An entropy bound for a polygonal well

(a) A particle in the plane has H = −∇² + N (ħ²/2m = 1), where N = max[|x − 3y|, |3x|, |x + 2y|]. Enclose its lowest energy E₀.
(b) As in (a), with N = max[|−4x − y|, |x − 3y|].
(c) As in (a), with N = max[|−6x − y|, |x − 3y|].

Bounds are rounded outwards (lower ones down, upper ones up). Percentage gaps come from the rounded numbers as printed.

(a) Cut the polygon N ≤ 1 into triangles from the origin, which come in opposite pairs. Half of the polygon's sides are
  x − 3y = 1 from (−1/5, −2/5) to (1/3, −2/9): area 4/45, |∇N|² = 10
  3x = 1 from (1/3, −2/9) to (1/3, 1/3): area 5/54, |∇N|² = 9
  x + 2y = 1 from (1/3, 1/3) to (1/5, 2/5): area 1/30, |∇N|² = 5
So its area is A = 2(4/45 + 5/54 + 1/30) = 58/135, and |∇N|² has the mean μ = 2(8/9 + 5/6 + 1/6)/(58/135) = 255/29.

The logarithmic Sobolev inequality and Gibbs's principle give βE₀ ≥ 2 + ln(πβ/Z) for every β > 0, where Z = ∫exp(−βN) = 2A/β². The best β makes the right side 3. The logarithmic Sobolev bound is E₀ ≥ 3(π/(2eA))^(1/3) = 3(135π/(116e))^(1/3) > 3.311.

The state exp(−aN²/2) has the energy μa + √(π/(4a)). The best width of the trial state gives E₀ ≤ 3(πμ/16)^(1/3) = 3(255π/464)^(1/3) < 3.599.

So 3.311 ≤ E₀ ≤ 3.599, a gap of 8.0% of the upper bound. A grid gives about 3.41 (uncertified).

(b) Half of the polygon's sides are
  −4x − y = 1 from (−4/13, 3/13) to (−2/13, −5/13): area 1/13, |∇N|² = 17
  x − 3y = 1 from (−2/13, −5/13) to (4/13, −3/13): area 1/13, |∇N|² = 10
So its area is A = 2(1/13 + 1/13) = 4/13, and |∇N|² has the mean μ = 2(17/13 + 10/13)/(4/13) = 27/2.

The logarithmic Sobolev bound is E₀ ≥ 3(π/(2eA))^(1/3) = 3(13π/(8e))^(1/3) > 3.70.

The best width of the trial state gives E₀ ≤ 3(πμ/16)^(1/3) = 3(27π/32)^(1/3) < 4.16.

So 3.70 ≤ E₀ ≤ 4.16, a gap of 11% of the upper bound. A grid gives about 3.83 (uncertified).

(c) Half of the polygon's sides are
  −6x − y = 1 from (−4/19, 5/19) to (−2/19, −7/19): area 1/19, |∇N|² = 37
  x − 3y = 1 from (−2/19, −7/19) to (4/19, −5/19): area 1/19, |∇N|² = 10
So its area is A = 2(1/19 + 1/19) = 4/19, and |∇N|² has the mean μ = 2(37/19 + 10/19)/(4/19) = 47/2.

The logarithmic Sobolev bound is E₀ ≥ 3(π/(2eA))^(1/3) = 3(19π/(8e))^(1/3) > 4.20.

The best width of the trial state gives E₀ ≤ 3(πμ/16)^(1/3) = 3(47π/32)^(1/3) < 5.00.

So 4.20 ≤ E₀ ≤ 5.00, a gap of 16% of the upper bound. A grid gives about 4.48 (uncertified).